CH₂⁷⁺ as an obtuse triangle: a lower bound from the local energy of a combination of Slater functions

An electron moves around these fixed nuclei, with positions (x, y, z) in bohr:
  1: charge 6 at (−0.001, 0, 0)
  2: charge 1 at (0.1, 0.218, 0)
  3: charge 1 at (0.126, −0.272, 0)
E is the ground-state energy. In atomic units, without the constant repulsion between the nuclei, H = −∇²/2 + V, where V is the sum over the nuclei of −(charge)/(distance from the nucleus). Write Δ for ∇².
A variational calculation with many Gaussians gives E ≈ −24.832 (computed). The task is to prove a lower bound without a basis set.

Terms that are alike share a coefficient, and are written as sums:
  Σ is over all the nuclei
  Σ_A is over nucleus 1
  Σ_B is over nucleus 2
  Σ_K is over the pair (1, 2), 0.24 apart
  Σ_L is over the pair (1, 3), 0.30 apart
  Σ_M is over the pair (2, 3), 0.49 apart
  Σ_T is over the triple (1, 2, 3)
Inside a sum, a, b and d are the electron's distances from the first, second and third nucleus. So |∇a| = 1 and Δa = 2/a, and c = ∇a·∇b is the cosine of the angle between the directions to the two nuclei. Also r² = x² + y² + z².

For a positive function P, which may have cusps but no kink across a surface, the local energy of φ = P is
  W = Hφ/φ = V − ΔP/(2P).
For any state ψ, integration by parts gives ⟨ψ|H − W|ψ⟩ = ∫|∇ψ − ψ∇φ/φ|²/2 ≥ 0, so E ≥ inf W (Barta's inequality). If P is a linear combination of fixed functions, W ≥ a given bound is one linear constraint on the coefficients for each point, so the best bound comes from linear programs, and needs no integrals. Only a few constraints are active. Adding a multiple of f to P changes W at the rate ((V − W)f − Δf/2)/P. The sum of these rates, weighted by the active constraints' Lagrange multipliers, is the rate at which the best bound starts to change, so it gives the coefficient's sign. The exception is an f that outgrows P far away, as a negative coefficient would then make P negative. Limits are for ε → 0⁺. Where W diverges, the constraint is that its leading coefficient is not negative, and the rates are those of that coefficient. The rates use the printed coefficients. Multipliers and optimized values are only computed. The multipliers add up to 1, apart from those where W diverges, and negligible ones are left out. “Proved” means that P > 0 and W ≥ the bound were verified for all configurations by interval arithmetic on boxes, with 1/r as a coordinate far away, and with each pole bounded through its coefficient. Proved bounds are rounded down, and the gaps and their percentages come from the bounds and E as printed.

Far away, W tends to −k²/2 if P falls off as exp(−kr), so the bound can only approach E if k ≤ √(−2E) ≈ 7.05. Start with equal orbitals on all the nuclei, P = Σ(exp(−6.1a)). At a nucleus, W has a pole with coefficient 6.1/P minus the charge. For one nucleus of each kind:
  nucleus 1: P ≈ 1.391, coefficient −1.615
  nucleus 2: P ≈ 1.281, coefficient 3.762
  nucleus 3: P ≈ 1.210, coefficient 4.041
A negative pole leaves W unbounded below, so this gives no bound.

Each new term comes from a scan of simple ones, with exponents and constants sized from the variational calculation. Every candidate in turn is added, with all the coefficients roughly optimized, and is set aside if that fails or makes them very large. One of the rest is picked by how close its bound comes to the computed E, with a penalty for a long formula. The other candidates shown are sampled afterwards, favouring those that gain, but leaving out any that beat it or nearly tie. Pairs of the candidates shown are tried too, though some may be skipped. A pair is kept only if it looks clearly better than those tried that include the term picked and have no tiny coefficient. These tries are reported only when they are adopted.

Round 1. About 130 candidates are tried for a term βf, including these:
  f = y² exp(−10√(0.05 + r²)), Δf = (2 + 100r²y²/(0.05 + r²) + 10r²y²/((0.05 + r²)√(0.05 + r²)) − 70y²/√(0.05 + r²)) exp(−10√(0.05 + r²)).
  f = Σ_A(exp(−6.1a)/(0.5 + a)), Δf = Σ_A((−12.2/(a(0.5 + a)) + 37.21/(0.5 + a) − 2/(a(0.5 + a)²) + 12.2/(0.5 + a)² + 2/(0.5 + a)³) exp(−6.1a)).
  f = y² exp(−10√(0.1 + r²)), Δf = (2 + 100r²y²/(0.1 + r²) + 10r²y²/((0.1 + r²)√(0.1 + r²)) − 70y²/√(0.1 + r²)) exp(−10√(0.1 + r²)).
  f = Σ_L(ab exp(−5a − 5b)), Δf = Σ_L((2a/b + 2b/a − 10a(2 + c) − 10b(2 + c) + 2c + 50ab(1 + c)) exp(−5a − 5b)).
  f = Σ_M(ab exp(−10a − 10b)), Δf = Σ_M((2a/b + 2b/a − 20a(2 + c) − 20b(2 + c) + 2c + 200ab(1 + c)) exp(−10a − 10b)).
With all the coefficients optimized again:
  f | best β | bound
  y² exp(−10√(0.05 + r²)) | no bound
  Σ_A(exp(−6.1a)/(0.5 + a)) | 4.5 | −30
  y² exp(−10√(0.1 + r²)) | no bound
  Σ_L(ab exp(−5a − 5b)) | −37 | −40
  Σ_M(ab exp(−10a − 10b)) | −1200 | −110
Keep Σ_A(exp(−6.1a)/(0.5 + a)), so that P = Σ(exp(−6.1a)) + β Σ_A(exp(−6.1a)/(0.5 + a)).
With β = 5, E ≥ −29.7 is proved, which leaves a gap of 4.9 to the computed E.
At the optimum, the active constraint is:
  (1) (0.15, −0.09, 0), 0.18 from nuclei 1 and 3: multiplier 1

Round 2. About 130 candidates are tried for a term γf, including these:
  f = Σ_A(a exp(−10a)), Δf = Σ_A((2/a − 40 + 100a) exp(−10a)).
  f = Σ_K(ab exp(−3.05a − 3.05b)), Δf = Σ_K((2a/b + 2b/a − 6.1a(2 + c) − 6.1b(2 + c) + 2c + 18.605ab(1 + c)) exp(−3.05a − 3.05b)). It outgrows P far away, so γ ≥ 0.
  f = Σ_K((a − b)² exp(−3.05a − 3.05b)), Δf = Σ_K((4(a − b)/a − 6.1(a − b)²/a − 4(a − b)/b − 6.1(a − b)²/b + 4(1 − c) + 18.605(1 + c)(a − b)²) exp(−3.05a − 3.05b)).
  f = Σ_B(exp(−10a)), Δf = Σ_B((100 − 20/a) exp(−10a)).
  f = Σ_T(abd exp(−2.1a − 2.1b − 2.1d)).
  f = Σ_L(exp(−3.05a − 3.05b)), Δf = Σ_L((−6.1/a − 6.1/b + 18.605(1 + c)) exp(−3.05a − 3.05b)).
With all the coefficients optimized again:
  f | rate at (1) | best γ | bound
  Σ_A(a exp(−10a)) | 0.17 | 15 | −27.3
  Σ_K(ab exp(−3.05a − 3.05b)) | −0.041 | no gain (meaning under about 1% of what is left to gain)
  Σ_K((a − b)² exp(−3.05a − 3.05b)) | −0.0042 | no gain
  Σ_B(exp(−10a)) | −0.41 | −0.22 | −29.6
  Σ_T(abd exp(−2.1a − 2.1b − 2.1d)) | −0.019 | no gain
  Σ_L(exp(−3.05a − 3.05b)) | 1.5 | 0.082 | −29.5
Keep Σ_A(a exp(−10a)), so that P = Σ(exp(−6.1a)) + β Σ_A(exp(−6.1a)/(0.5 + a)) + γ Σ_A(a exp(−10a)).
With γ = 15 and β = 4.2, E ≥ −27.4 is proved, which leaves a gap of 2.6.
At the optimum, the active constraints are:
  (1) (0.08, 0.11, 0), 0.11 from nucleus 2: multiplier 1
  (2) (ε − 0.001, 0, 0), on nucleus 1: the coefficient of 1/ε in W, multiplier 1.1

Round 3. So far k = 6.1. Try other values in P = Σ(exp(−ka)) + β Σ_A(exp(−ka)/(0.5 + a)) + γ Σ_A(a exp(−10a)), optimizing the coefficients for each:
  k = 5: set aside (meaning that the optimization failed, or made a coefficient far larger)
  k = 5.6: set aside
  k = 6.1: −27.28
  k = 6.6: −27.98
  k = 7: −29.05
So k stays at 6.1.

Round 4. About 130 candidates are tried for a term δf, including these:
  f = x exp(−6.1√(0.05 + r²))/(0.05 + r²), Δf = (−30.5x/((0.05 + r²)√(0.05 + r²)) − 10x/(0.05 + r²)² + 37.21r²x/(0.05 + r²)² + 30.5r²x/((0.05 + r²)²√(0.05 + r²)) + 8r²x/(0.05 + r²)³) exp(−6.1√(0.05 + r²)).
  f = Σ_M(exp(−3.05a − 3.05b)/(a + b)), Δf = Σ_M((−6.1/(a(a + b)) − 6.1/(b(a + b)) + 18.605(1 + c)/(a + b) − 2/(a(a + b)²) − 2/(b(a + b)²) + 12.2(1 + c)/(a + b)² + 4(1 + c)/(a + b)³) exp(−3.05a − 3.05b)).
  f = Σ_L(exp(−6.1b)/(0.5 + a)), Δf = Σ_L((−12.2/(b(0.5 + a)) + 37.21/(0.5 + a) − 2/(a(0.5 + a)²) + 12.2c/(0.5 + a)² + 2/(0.5 + a)³) exp(−6.1b)).
  f = Σ_M(exp(−6.1b)/(0.2 + a)), Δf = Σ_M((−12.2/(b(0.2 + a)) + 37.21/(0.2 + a) − 2/(a(0.2 + a)²) + 12.2c/(0.2 + a)² + 2/(0.2 + a)³) exp(−6.1b)).
With all the coefficients optimized again:
  f | rates at (1), (2) | weighted sum | best δ | bound
  x exp(−6.1√(0.05 + r²))/(0.05 + r²) | 3.5, 0.0032 | 3.5 | 0.27 | −26.62
  Σ_M(exp(−3.05a − 3.05b)/(a + b)) | 3.0, −0.22 | 2.8 | 0.57 | −26.58
  Σ_L(exp(−6.1b)/(0.5 + a)) | −0.98, −0.13 | −1.1 | no gain
  Σ_M(exp(−6.1b)/(0.2 + a)) | 0.47, −0.22 | 0.23 | 0.57 | −27.21
Keep Σ_M(exp(−3.05a − 3.05b)/(a + b)), so that P = Σ(exp(−6.1a)) + β Σ_A(exp(−6.1a)/(0.5 + a)) + γ Σ_A(a exp(−10a)) + δ Σ_M(exp(−3.05a − 3.05b)/(a + b)).
With δ = 0.6, γ = 13 and β = 4, E ≥ −26.6 is proved, which leaves a gap of 1.8.

So far, P = Σ(exp(−6.1a)) + 4 Σ_A(exp(−6.1a)/(0.5 + a)) + 13 Σ_A(a exp(−10a)) + 0.6 Σ_M(exp(−3.05a − 3.05b)/(a + b))
gives E ≥ −26.6. The gap is 7.1% of the binding energy, −E.

The search went further. Those steps are left out, as each gained little or was not proved, but they did lead to a better bound. The best one proved is E ≥ −26.36, which leaves a gap of 1.5, and comes from
  P = Σ(exp(−6.1a)) + 7.1 Σ_A(exp(−6.1a)/(0.5 + a)) + 24 Σ_A(a exp(−10a)) + 1.6 Σ_M(exp(−3.05a − 3.05b)/(a + b)) + 20 Σ_A(a² exp(−10a)).